Delsarte–Yudin and Cohn–Woo three-point bounds for 35 axes on ℝP⁵ with the softened repulsion 1/(r² + 0.8)³

N = 35 undirected axes in ℝ⁶ act as classical particles. Two at an angle θ have the distance r = sin θ. The energy E sums 1/(r² + 0.8)³ over all 595 pairs, and E₀ is its minimum.

Bounds are rounded outwards (lower ones down, upper ones up). The percentages that pairs and triples leave or close come from the printed bounds.

With t = cos²θ, a pair has f(t) = 1/(1.8 − t)³. The zonal polynomials of ℝP⁵ are P₁ = (6t − 1)/5, P₂ = (80t² − 48t + 3)/35, P₃ = (112t³ − 120t² + 30t − 1)/21, P₄ = (2304t⁴ − 3584t³ + 1680t² − 240t + 5)/165, … By the addition theorem, each structure factor S_k = 1 + (2/35) Σ_pairs P_k(t) is a sum of squares. For h = Σ c_k P_k,
E = 612.5 c₀ − 17.5 h(1) + Σ_pairs (f − h) + 17.5 Σ_(k≥1) c_k S_k,
so E₀ ≥ 612.5 c₀ − 17.5 h(1) if h ≤ f and c₁, c₂, … ≥ 0.

Where should h touch f? The uniform moments are ⟨t^j⟩ = 1/6, 1/16, 1/32, … If S₁ to S_m vanished, a particle's 34 partners would have Σ t^j = 35⟨t^j⟩ − 1 = 29/6, 19/16, 3/32, … up to j = m. Rule m, the Gauss or Radau quadrature for these sums, puts w partners at each root t of a polynomial. As f's derivatives are nonnegative, its Hermite interpolant there is an h ≤ f. Each has c_k ≥ 0, and proves E₀ ≥ 17.5 Σ w f. The last column is the rule's own 1 + Σ w P_(m+1)(t), which no real configuration can make negative. All entries are calculated from the unrounded t and w.
m | polynomial | t (w) | f(t) | lower bound | S_(m+1)
1 | 204t − 29 | 0.142 (34) | 0.2195 | 130.58 | −1.1
2 | t(232t − 57) | 0 (14.33), 0.246 (19.67) | 0.1715, 0.2663 | 134.674 | 1.1
At m = 3, 160t² + 24t − 9 has a root outside (0, 1). Rule 2 has S₄ = 1.8, S₅ = 0.15, S₆ = 1.5, S₇ = 0.95, S₈ = 0.89, and nothing negative up to k = 14, so by duality those degrees add nothing.

For an explicit h of degree 2, round the nodes to 0, 0.25, 0.25 (doubled where h is tangent). Calculated unrounded and shown to 6 decimals, f's divided differences are
order 0: 0.171468, 0.268537, 0.268537
order 1: 0.388279, 0.51975
order 2: 0.525884
h = 0.171468 + 0.388279t + 0.525884t(t − 0.25)
= 0.171468 + 0.256808t + 0.525884t²
= 0.247137 + 0.476949 P₁ + 0.230074 P₂.
Here f − h = t(t − 0.25)² f⁽³⁾(ξ)/6 ≥ 0, h(1) = 0.95416 and E₀ ≥ 134.67.

Could real particles follow rule 2? Call its shells A, B. The polynomials ℓ_a = Σ ℓ_ak P_k that are 1 on shell a and 0 on the others are 0.3216 − 3.3918 P₁, 0.6784 + 3.3918 P₁. Sums of their products would be uniform averages, so a pair in shell c, at t, would carry 35 Σ ℓ_ak ℓ_bk P_k(t)/n_k − ℓ_a(1)δ_bc − ℓ_b(1)δ_ac triangles with the other sides a and b, where n_k = 1, 20 counts harmonics. The table uses the unrounded t and ℓ.
ab on c | Gram determinant (best signs) | count
AA on A | 1 | 5.735
AB on A | 0.754 | 7.593
BB on A | 0.509 | 12.08
AA on B | 0.754 | 5.53
AB on B | 0.509 | 8.798
BB on B | 0.506 | 9.875
The counts aren't all integers.

For three distinct particles x, y, z let u = x·y, v = x·z, p = y·z − uv and q = (1 − u²)(1 − v²). The zonal polynomials of the azimuths about x become Q₀ = 1, Q₁ = p, Q₂ = (5p² − q)/4, Q₃ = (7p³ − 3pq)/4, Q₄ = (21p⁴ − 14p²q + q²)/8, Q₅ = (33p⁵ − 30p³q + 5pq²)/8, … Averaged over triples, for i, j of the parity of k, M_k[i, j] = 33⟨u^i v^j Q_k⟩ + ⟨u^(i+j) (1 − u²)^k⟩ is positive semidefinite, by the same addition theorem, and the Gram determinant requires q ≥ p². A semidefinite program adds this up to total degree D, and interval arithmetic verifies its bound (D = 24 lost precision and is left out).
D | moments | nearest shells t (w) with w > 0.06, uncertified | lower bound | seconds
8 | 14 | 0 (14.3), 0.25 (19.7) | no gain | 0.3
12 | 33 | 0 (14.3), 0.25 (19.7) | no gain | 0.5
16 | 63 | 0 (14.3), 0.25 (19.7) | no gain | 1.5
20 | 107 | 2×10⁻⁵ (14.3), 0.21 (0.4), 0.25 (19.3) | 134.676 | 4.6

The best of 1000 numerical descents has, numerically, 4 kinds of site (18 + 9 + 6 + 2), with t from 0 to 0.328. Its verified energy gives 134.676 ≤ E₀ ≤ 134.812. Random positions average 153.03, so the correlation energy (the amount that the upper bound saves) is 18.22. Pairs alone leave 0.76% of the correlation energy. Triples close 0% of that at D = 8, 0% at D = 12, 0% at D = 16 and 1.4% at D = 20, leaving 0.75%.

At D = 20, S₁ to S₄ are 0, 0, 1.1, 1.8 in the relaxed optimum (where 0 means under 10⁻⁴) and 0.00065, 0.0086, 1.1, 1.6 in the trial. On the trial, the certificate's slack comes from M₃ (42%), penalized triangles (17%), M₂ (12%), M₈ (11%), M₅ (8%) and smaller terms (10%).